Barta bounds for the 2pπ level of ClNa²⁷⁺ at R = 0.15

An electron in ℝ³ has H = −½Δ − 17/r_A − 11/r_B in atomic units, with A and B fixed 0.15 apart. With ξ = (r_A+r_B)/0.15 and η = (r_B−r_A)/0.15, 2pπ is ρe^(iφ)f(ξ)g(η), in cylindrical ρ and φ, where f has no node and g has no node. We enclose its energy E without any integral.

Bounds are rounded outwards (lower ones down, upper ones up). Gaps come from the printed bounds.

The atomic ψ = ρe^(iφ)exp(−(17/2)r_A) has Hψ/ψ = −289/8 − 11/r_B, which has no floor. With both cusps, ρe^(iφ)exp(−(17/2)r_A − (11/2)r_B) has Hψ/ψ = −205/4 − (187/4)cos θ, where AB subtends θ at the electron, so −98 ≤ E ≤ −9/2.

For E = −(800/9)p², 2r_Ar_B(H−E) acts on fg as the sum of
X = −(ξ²−1)∂² − 4ξ∂ + p²(ξ²−1) − 4.2ξ and Y = −(1−η²)∂² + 4η∂ + p²(1−η²) − 0.9η.
X's lowest eigenvalue α and Y's lowest β grow with p and cancel at 2pπ, so α + β ≥ 0 at some p proves E ≥ −(800/9)p². By Barta's inequality they lie within the ranges of Xf/f and Yg/g for positive trial functions.

From below, take p = 0.974, t = (ξ−1)/(ξ+1) in [0,1), and f = (ξ+1)^(0.16) e^(−0.974ξ)h(t). Then Xf/f has the term (1.948×2.16 − 4.2)ξ ≥ 0.00768, and the rest is −0.6317 − 0.1856t − [t(1−t)²h″ + (2 − 5.576t − 0.32t²)h′]/h. Put h = exp(∫v dt) with v = 0.03. That makes the rest
−0.6917 − 0.0192t + 0.0114t² − 0.0009t³,
whose turning and end values are −0.6917 at t = 0, −0.7004 at 0.95 and −0.7004 at 1. Adding the ξ term's 0.00768, α ≥ −0.693.
Put g = exp(∫v dη) with v = 0.24 + 0.19η. Then Yg/g = 0.9487 − 0.9η − 0.9487η² − (1−η²)(0.2476 + 0.0912η + 0.0361η²) + 4η(0.24 + 0.19η)
= 0.7011 − 0.0312η + 0.0228η² + 0.0912η³ + 0.0361η⁴,
whose turning and end values are 0.7000 at η = −1, 0.7133 at −0.53, 0.6963 at 0.25 and 0.8200 at 1. So β ≥ 0.696, α + β ≥ 0.003, and E ≥ −(800/9)(0.974)² ≥ −84.33. Here and below, coefficients are shown rounded, but each step and value uses the exact ones.

From above, take p = 0.965, and f = (ξ+1)^(0.17) e^(−0.965ξ)h(t). Then Xf/f has the term (1.93×2.17 − 4.2)ξ ≤ −0.0119, and the rest is −0.6681 − 0.1989t − [t(1−t)²h″ + (2 − 5.52t − 0.34t²)h′]/h. Put h = exp(∫v dt) with v = 0.04. That makes the rest
−0.7481 + 0.0203t + 0.0168t² − 0.0016t³,
which runs from −0.7481 at t = 0 to −0.7126 at 1. Adding the ξ term's −0.0119, α ≤ −0.724.
Put g = exp(∫v dη) with v = 0.24 + 0.16η. Then Yg/g = 0.9312 − 0.9η − 0.9312η² − (1−η²)(0.2176 + 0.0768η + 0.0256η²) + 4η(0.24 + 0.16η)
= 0.7136 − 0.0168η − 0.0992η² + 0.0768η³ + 0.0256η⁴,
whose turning and end values are 0.5800 at η = −1, 0.7143 at −0.08, 0.6856 at 0.73 and 0.7000 at 1. So β ≤ 0.715, α + β ≤ −0.009, and E ≤ −(800/9)(0.965)² ≤ −82.7.

At p = 0.974, α's floor −0.693 becomes −0.81 without the coefficient 0.03. At p = 0.974, β's floor 0.696 becomes −0.14 without the coefficient 0.24 and −0.06 without the coefficient 0.19. Without (ξ+1)^(0.16), Xf/f would fall like −0.304ξ and give no bound.

Tuning p and the polynomials in the two exponents, of the listed degrees in t and η, gives these bounds on E. It starts from a fit to the finite-difference results below. The slack is how far the floors lie under α and β at the true p.
degrees | lower | upper | gap/(−E) | slack under α, β | time
0, 0 | −123 | −75 | 57% | 0.1, 2 | 4 ms
0, 1 | −98.1 | −79.9 | 22% | 0.1, 0.7 | 30 ms
1, 2 | −84.06 | −83.57 | 0.58% | 0.0003, 0.01 | 70 ms
1, 3 | −83.866 | −83.766 | 0.12% | 0.0003, 0.001 | 70 ms
2, 4 | −83.8483 | −83.8409 | 0.0088% | <10⁻⁶, 0.0002 | 70 ms
3, 6 | −83.84462 | −83.84450 | 0.00014% | <10⁻⁶, 3×10⁻⁶ | 0.1 s

Finite differences, uncertified, give E ≈ −83.8446 and α = −β ≈ −0.7060. At degree 2, the best Yg/g touches its floor at −1.00 (weight 0.15) and 0.31 (weight 0.85), the weights being the Lagrange multipliers of the search for the highest floor. As a distribution these have ⟨η⟩ = 0.11 and ⟨η²⟩ = 0.23, against the true 0.10 and 0.21.